Free energy of the spin-½ XXZ model on the edge-decorated triangular lattice with two types of bond at T = 8

The infinite edge-decorated triangular lattice has sites A, B, C and D in each cell (x,y). With a bare letter meaning cell 0, the bonds of type 1 are the translates of A–B, A–B(−1,0), B–C and B–C(1,−1); those of type 2 are the translates of B–D and B–D(0,−1). Each site has Pauli matrices X, Y, Z, and H is the sum of XᵢXⱼ + YᵢYⱼ + 3 ZᵢZⱼ over bonds of type 1 and −(1/2) XᵢXⱼ − (1/2) YᵢYⱼ − (3/2) ZᵢZⱼ over bonds of type 2. Bound f = −T ln tr e^(−H/T) per site.

Bounds are rounded outwards (lower ones down, upper ones up). Gaps and their scale Δ come from the printed numbers, and Δ is rounded up.

Cover the lattice with copies of a tile of N sites. The product of their Gibbs states gives Nf ≤ −T ln tr e^(−H_tile/T) + ⟨cut bonds⟩ (Gibbs–Bogoliubov). For a lower bound, put bonds related by H's symmetries in one class, and divide each coupling in the tile by the share of its class that the tiles keep. H is then the mean of that tiling's symmetric images, and as f is concave in H, Nf is at least the scaled tile's free energy.

The tile 1 = A, 2 = B, 3 = C, 4 = D has these levels, with Sᶻ = ΣZᵢ/2.
Sᶻ = 0: on ↑↑↓↓, ↑↓↑↓, ↑↓↓↑, ↓↑↑↓, ↓↑↓↑, ↓↓↑↑, [3/2, 2, −1, 0, 0, 0; 2, −15/2, 0, 2, 0, 0; −1, 0, 3/2, 0, 2, 0; 0, 2, 0, 3/2, 0, −1; 0, 0, 2, 0, −15/2, 2; 0, 0, 0, −1, 2, 3/2] gives (−7 − 4√6)/2, (−5 − 2√33)/2, 1/2, (−7 + 4√6)/2, 5/2, (−5 + 2√33)/2
Sᶻ = ±1: on ↑↑↑↓, ↑↑↓↑, ↑↓↑↑, ↓↑↑↑, [15/2, 0, −1, 0; 0, −3/2, 2, 0; −1, 2, −9/2, 2; 0, 0, 2, −3/2] gives −6.255, −3/2, 0.166, 7.589
Sᶻ = ±2: 9/2
With them unrounded, the trace is e^(1.05) + e^(1.03) + 2e^(0.78) + 2e^(3/16) + 2e^(−0.02) + … ≈ 19.4938, and the cut bonds average zero, so f ≤ −5.9401. Scaling 1–2, 2–3, 2–4 by 2 makes the trace e^(2.10) + e^(2.06) + 2e^(1.56) + 2e^(3/8) + 2e^(−0.04) + … ≈ 33.918, so f ≥ −7.0479.

These are the bounds from the tiles found to keep the most squared coupling, with times that leave out that search.
N | bonds kept | f ≥ | f ≤ | time
4 | 3 of 6 | −7.0479 | −5.9401 | 0.02 s
8 | 7 of 12 | −6.7787 | −6.0240 | 0.04 s
12 | 12 of 18 | −6.6789 | −6.0645 | 3 s

Now order the sites by y, then x, then letter. Give each a shield, a few earlier sites, and let h be its bonds to earlier sites. By strong subadditivity, f is at least the mean over sites of ⟨h⟩ − T[S(site and shield) − S(shield)]. Each term alone is at least −T ln λmax(R), where R is e^(−h/T) traced over the site.
A has the earlier neighbour B(−1,0), and R = 2.188. Its shield then grows by C(1,−1), D(0,−1), C(2,−1), D(−1,0).
B has the earlier neighbours A, C(1,−1), D(0,−1), and R has eigenvalues 2.042 (×2), 2.205 (×2), 2.432 (×2), 3.068 (×2). Its shield then grows by C(2,−1), D(−1,0).
C has the earlier neighbour B, and R = 2.188. Its shield then grows by D(−1,0), C(−1,0), D(−2,0), C(2,−1).
D has the earlier neighbour B, and R = 2.042. Its shield then grows by C, C(2,−1), D(−1,0), D(1,−1).
So −2 ln(2.188 × 3.068 × 2.188 × 2.042) gives f ≥ −6.81. The Markov entropy decomposition instead minimizes that mean over density matrices that agree wherever their images under H's symmetries overlap, with shields grown to k sites. Its gap to the best tiling's f ≤ −6.0645 is given relative to Δ = 0.803, the most that the best lower bound lets f lie below −T ln 2.
k | unknown averages | f ≥ | gap/Δ | time
1 | 16 | −6.5467 | 60% | 0.2 s
2 | 20 | −6.4102 | 43% | 0.2 s
3 | 59 | −6.3931 | 41% | 0.3 s
4 | 236 | −6.3581 | 37% | 0.6 s
5 | 946 | −6.3476 | 35% | 5 s

These are some uncertified averages in the density matrices that attain those bounds, with a dash where none of them holds the sites.
average | k = 1 | k = 2 | k = 5
⟨XX⟩ on A, B | −0.154 | −0.143 | −0.159
⟨ZZ⟩ on A, B | −0.460 | −0.436 | −0.381
⟨XX⟩ on B, D | 0.052 | 0.046 | 0.045
⟨ZZ⟩ on B, D | 0.333 | 0.226 | 0.193
⟨ZZ⟩ on A, C(1,−1) | 0.809 | 0.386 | 0.156
⟨ZZ⟩ on B(−1,0), C(1,−1) | – | −0.843 | −0.127
⟨ZZ⟩ on A, D(0,−1) | −0.658 | −0.170 | −0.089
⟨ZZ⟩ on B, D(−1,0) | – | 0.378 | 0.101

With translations as the only lattice symmetry, k = 4 gives −6.3836. For comparison, the high-temperature series −T ln 2 − (99/16)T⁻¹ − (45/16)T⁻² + (2965/128)T⁻³ is no bound. It is set beside the bounds on f here.
T | k = 4 ≥ | tiles ≤ | series
32 | −22.378 | −22.311 | −22.376
16 | −11.489 | −11.352 | −11.482
8 | −6.359 | −6.064 | −6.317
4 | −4.408 | −3.736 | −4.133
2 | −4.048 | −2.923 | −2.288